Moment hierarchy for a compass–Γ-type model on the checkerboard lattice, K = (1, 1), Γ = −0.3

Spins 1/2 with Pauli matrices σ = (X, Y, Z) sit on the infinite checkerboard lattice (a square lattice with both diagonals in every other square). Its 2D cell has two sites (A1, A2), and A2(−1,−1) is A2 shifted by (−1,−1) cells. Each cell's six bonds form two symmetry classes:
class 1, K₁ = 1: x-bonds A1–A2, A1–A2(−1,−1); y-bonds A1–A2(−1,0), A1–A2(0,−1) (making a connected net)
class 2, K₂ = 1: z-bonds A1–A1(0,1), A2–A2(1,0) (making chains)
H = Σ K σᵞᵢσᵞⱼ + Γ Σ (σᵅᵢσᵝⱼ + σᵝᵢσᵅⱼ) counts each bond once, with Γ = −0.3. Here γ is the bond's own axis, and α and β are the other two. Bound the ground-state energy per site, e.

Bounds and proved ranges are rounded outwards (lower ends down, upper ends up). Gaps and percentages come from the printed numbers.

Let k₁, k₂ be the means of ⟨σᵞσᵞ⟩ over each class and g₁, g₂ those of ⟨σᵅσᵝ + σᵝσᵅ⟩ over each class. Then e = 2k₁ + k₂ − 0.6 g₁ − 0.3 g₂. A symmetry that permutes the bonds' axes permutes X, Y and Z with them, by a rotation that includes time reversal if the permutation is odd. Squares give a first bound. Products are symmetrized, so that anticommuting strings cancel, and a string outside H is bounded by ±1.
Call A1 site 0 and A2, A2(−1,−1), A2(−1,0), A2(0,−1), A1(0,1), A1(0,−1) sites 1 to 6, with T₁ = X₀X₁+X₀X₂+Y₀Y₃+Y₀Y₄, T₂ = Z₀Z₅+Z₀Z₆, T₃ = X₀Z₃+X₀Z₄+Y₀Z₁+Y₀Z₂+Z₀Y₁+Z₀Y₂+Z₀X₃+Z₀X₄ and T₄ = X₀Y₅+X₀Y₆+Y₀X₅+Y₀X₆. For V = 4.64 + T₁ + 0.97 T₂ − 0.25 T₃ − 0.24 T₄,
  0 ≤ V² = 21.5296 + 9.28 T₁ + 9.0016 T₂ − 2.32 T₃ − 2.2272 T₄ + T₁² + 1.94 T₁T₂ − 0.5 T₁T₃ − 0.48 T₁T₄ + 0.9409 T₂² − 0.485 T₂T₃ − 0.4656 T₂T₄ + 0.0625 T₃² + 0.12 T₃T₄ + 0.0576 T₄².
On average T₁ = 4k₁, T₂ = 2k₂, T₃ = 4g₁, T₄ = 2g₂, T₁² ≤ 8, T₁T₂ = 0, T₁T₃ ≥ −8 + 4g₁, T₁T₄ ≥ −8, T₂² ≤ 4, T₂T₃ ≥ −8, T₂T₄ = 2g₂, T₃² ≤ 20 + 8k₁ + 2g₂, T₃T₄ ≤ 4 + 2g₁ and T₄² ≤ 8 + 4k₂, so 37.62 k₁ + 18.2336 k₂ − 11.04 g₁ − 5.2606 g₂ ≥ −47.204.
Multiplying by 0.05316 gives e ≥ −2.50937 + R, with the remainder R = 0.00013 k₁ + 0.03071 k₂ − 0.01312 g₁ − 0.02035 g₂ (rounded away from zero). Since k₁ ≥ −1, k₂ ≥ −1, g₁ ≤ 2 and g₂ ≤ 2, R ≥ −0.09778. So e ≥ −2.6072.

Any state bounds e from above. These repeat a unit along the given cell vectors, perhaps with commuting or disjoint gates on top, so that interval arithmetic can evaluate them on the infinite lattice.
optimized unit | repeated by | e ≤
two unentangled spins | (1,0) (0,1) | −1.3757
two spins with 6 commuting gates exp(−iθSᶻSᶻ), one a bond, in local axes | (1,0) (0,1) | −1.4661
one 16-site cluster | (2,2) (2,−2) | −1.4465
one 16-site cluster joined by three 4-site gates | (2,2) (2,−2) | −1.4743

The matrix ⟨P†Q⟩ over any list of operators is positive semidefinite in every state. A ground state averaged over symmetries keeps its energy, so entries can be equated under translations and 8 point operations, and many vanish or coincide by spin symmetries and time reversal. Optimizing over the remaining entries, or moments, is a semidefinite program, whose dual certificate is verified in interval arithmetic. The list is centred on A1, with 1 included, and reach is the sum of an operator's sites' distances from the centre, in bonds. For example, with A1, A2, A2(−1,0), A1(0,1) as sites 0 to 3, the matrix's real part includes
P \ Q | X₀ | X₁ | Y₃ | iZ₀Y₂ | iZ₀Z₁
X₀ | 1 | k₁ | (1/2)g₂ | k₁ | (1/2)g₁
X₁ | k₁ | 1 | ⟨X₁Y₃⟩ | 0 | (1/2)g₁
Y₃ | (1/2)g₂ | ⟨X₁Y₃⟩ | 1 | 0 | 0
iZ₀Y₂ | k₁ | 0 | 0 | 1 | ⟨Z₁Y₂⟩
iZ₀Z₁ | (1/2)g₁ | (1/2)g₁ | 0 | ⟨Z₁Y₂⟩ | 1

rung | operators added (how many) | moments | e ≥ | relative gap to −1.4743 | uncertified k₁, k₂, g₁, g₂ | seconds
1 | X, Y, Z to reach 1 (21); H's own bond strings to reach 1 (18) | 33 | −1.8165 | 23% | −0.56, −0.56, 0.16, 0.16 | <0.1
2 | X, Y, Z to reach 3 (141); H's own bond strings to reach 2 (36) | 309 | −1.7699 | 20% | −0.56, −0.56, 0.11, 0.11 | 0.6
3 | other Pauli strings on bonds to reach 2 (72) | 812 | −1.5894 | 7.8% | −0.44, −0.44, 0.28, 0.29 | 2
4 | X, Y, Z to reach 5 (357); H's own bond strings to reach 3 (90) | 1889 | −1.5802 | 7.2% | −0.44, −0.44, 0.30, 0.30 | 20

Starting from rung 3's −1.5894, each group of operators is either dropped or extended by one shell, and the extensions' gains were used to choose rung 4:
operators | e ≥ if dropped | next reach (how many) | moments | e ≥ if extended
X, Y, Z | −1.7740 | 4 (237) | 975 | −1.5833
H's own bond strings | −1.5998 | 3 (90) | 1521 | −1.5893
other Pauli strings on bonds | −1.7699 | 3 (180) | 2300 | −1.5855
Dropping X, Y, Z costs most, 0.1846 or 160% of that rung's gap. Of the extensions that were run, that of X, Y, Z gains most, 0.0061 or 5.3% of that rung's gap.

Rung 4 raises the −2.6072 worked out above to −1.5802, with a separate certificate that isn't printed. So −1.5802 ≤ e ≤ −1.4743, which is 0.0986 to 0.2045 below the unentangled state's −1.3757. Diagonalizing 16 sites with periods (2,2) (2,−2) gives an uncertified −1.4948. Minimizing and maximizing a mean under rung 3 and e ≤ −1.4743 bounds it too.
symmetry-averaged mean | rung 4, uncertified | best trial state | proved range
k₁ | −0.437 | −0.320 | −0.590 to −0.192
k₂ | −0.437 | −0.506 | −0.809 to −0.015
g₁ | 0.298 | 0.457 | not run
g₂ | 0.303 | 0.181 | −0.149 to 0.867

At other values of Γ, rung 3 and a state with commuting gates, its repeating unit and angles chosen afresh for each row, give these bounds, beside the rung's uncertified means:
Γ | e ≥ | e ≤ | relative gap | k₁ | k₂ | g₁ | g₂
−0.9 | −2.3869 | −2.3822 | 0.20% | −0.25 | −0.23 | 0.60 | 0.62
−0.7 | −2.0533 | −2.0347 | 0.91% | −0.34 | −0.33 | 0.49 | 0.51
−0.5 | −1.7894 | −1.7243 | 3.8% | −0.41 | −0.40 | 0.38 | 0.39
−0.1 | −1.4638 | −1.2744 | 15% | −0.48 | −0.48 | 0.11 | 0.11
0.1 | −1.4631 | −1.2686 | 15% | −0.48 | −0.48 | −0.10 | −0.10
0.5 | −1.7037 | −1.5723 | 8.4% | −0.45 | −0.45 | −0.24 | −0.24